Two-sided bounds on the π ionization energies of NH₂CHCHCHCH₂

C₄H₇N is the planar all-trans zigzag NH₂–CH–CH–CH–CH₂, numbered 1 to 5 in that order. Its chain bonds lie in the yz plane at ±30° to +y, with the even atoms towards +z, and all its angles are 120°. It has N1–C2 = 1.37, C2–C3 = 1.36, C3–C4 = 1.45, C4–C5 = 1.35, N–H = 1.01 and C–H = 1.09 Å. Ĥ is the Coulomb Hamiltonian of 6 π electrons (32 more are frozen) in 5 orbitals: π₁² π₂² π₃² of Hartree–Fock (RHF) in cc-pVDZ, and the 2 virtual π combinations closest to the STO-3G space. Its rounded integrals define a finite-basis problem, not the continuum one. Energies are in eV, with totals counted from E(RHF) = −209.964 Eh. The Fock levels are π₁ −13.70 (54% on N1), π₂ −10.81 (37% on C4), π₃ −7.08 (29% each on C3 and C5), π₄ 6.70 (35% on C2) and π₅ 10.97 (33% on C4). Percentages are uncertified weights of orbitals on atoms and, below, of vectors in excitations i → a of the RHF determinant (only the largest are listed).

ψ is the lowest of 50 ¹A′ states (in Cs). Bound the vertical ionization energies I₁ ≤ I₂ ≤ …, counted within each symmetry, to ²A″ states of C₄H₇N⁺ in the same orbitals, with trial spaces of up to n + 1 holes and n particles (1h, 2h1p, …) and sharp floors under higher levels. Bounds are rounded outwards. Widths are taken from the printed bounds; other table entries, intermediate steps and diagnostics use unrounded values.

As exceptions, the intervals for I + ε and comparisons between bounds come from the printed numbers. In the tables, the Ritz value θ₁ is an upper bound, and so is rounded up.

A converged Temple bound fixes ψ's energy at −1.2813. Counted from there, Ritz values θ_j are upper bounds on I_j. Let W be the Gram matrix of their residuals, with W₁₁ = σ₁². Let β_m be level m + 1, rounded down after an untimed diagonalization and proved by a Cholesky factorization, so that I_(m+1) ≥ β_m. If θ_m < β_m, the eigenvalues of the m×m matrix θ_j δ_jk − W_jk/√((β_m − θ_j)(β_m − θ_k)) are lower bounds on I₁ to I_m (Lehmann; Temple for m = 1).

²A″ has 75 states, beginning with 92% π₃ hole, 78% π₂ hole, 74% π₁ hole and 66% π₃² → π₄, and β₁ = 10.31, β₂ = 12.43 and β₃ = 13.27. The bare π₃ hole has θ = 7.081 + 1.281, and 34% of its variance is from 2h1p terms; its largest part is 17% π₂ π₃ → π₄. At 3h2p, θ₁ = 7.190, θ₂ = 10.362, W₁₁ = 1.125, W₂₂ = 1.641 and |W₁₂| = 0.3339. Temple gives I₁ ≥ 7.190 − 1.125/(10.31 − 7.190) ≈ 6.82. For m = 2 the diagonal is 7.190 − 1.125/5.240 = 6.98 and 10.362 − 1.641/2.068 = 9.57, and the coupling 0.3339/√(5.240×2.068) = 0.101, so I₁ ≥ 6.97 and I₂ ≥ 9.57.
space | size | ms | θ₁ | σ₁ | I₁ ≥ (m = 1) | I₁ ≥ (m = 2) | I₁ ≥ (m = 3) | I₂ without β₁ | I₃ without β₂
1h | 3 | 0.5 | 8.37 | 4.72 | −3.10 | −60.53 | – | [3.16, 12.09] | ≤ 14.98
2h1p | 21 | 0.5 | 7.82 | 3.90 | 1.72 | 0.67 | – | [4.95, 11.00] | ≤ 13.54
3h2p | 54 | 0.7 | 7.19 | 1.06 | 6.82 | 6.97 | 6.95 | [9.57, 10.37] | [9.94, 12.57]
4h3p | 72 | 0.8 | 7.166 | 0.592 | 7.054 | 7.096 | 7.102 | [10.14, 10.33] | [11.37, 12.46]
At 4h3p, m = 3 is 1.8 times as tight as Temple.

The best bounds, including those from β, compare with Koopmans' theorem (ε is the Fock level, as rounded) as follows, for the distinct tabulated levels enclosed to within 2 eV:
state | largest part | I | width/I | Koopmans' −ε | I + ε
1 ²A″ | 92% π₃ hole | [7.102, 7.166] | 0.90% | 7.08 | [0.022, 0.086]
2 ²A″ | 78% π₂ hole | [10.31, 10.33] | 0.19% | 10.81 | [−0.50, −0.48]
3 ²A″ | 74% π₁ hole | [12.43, 12.46] | 0.24% | 13.70 | [−1.27, −1.24]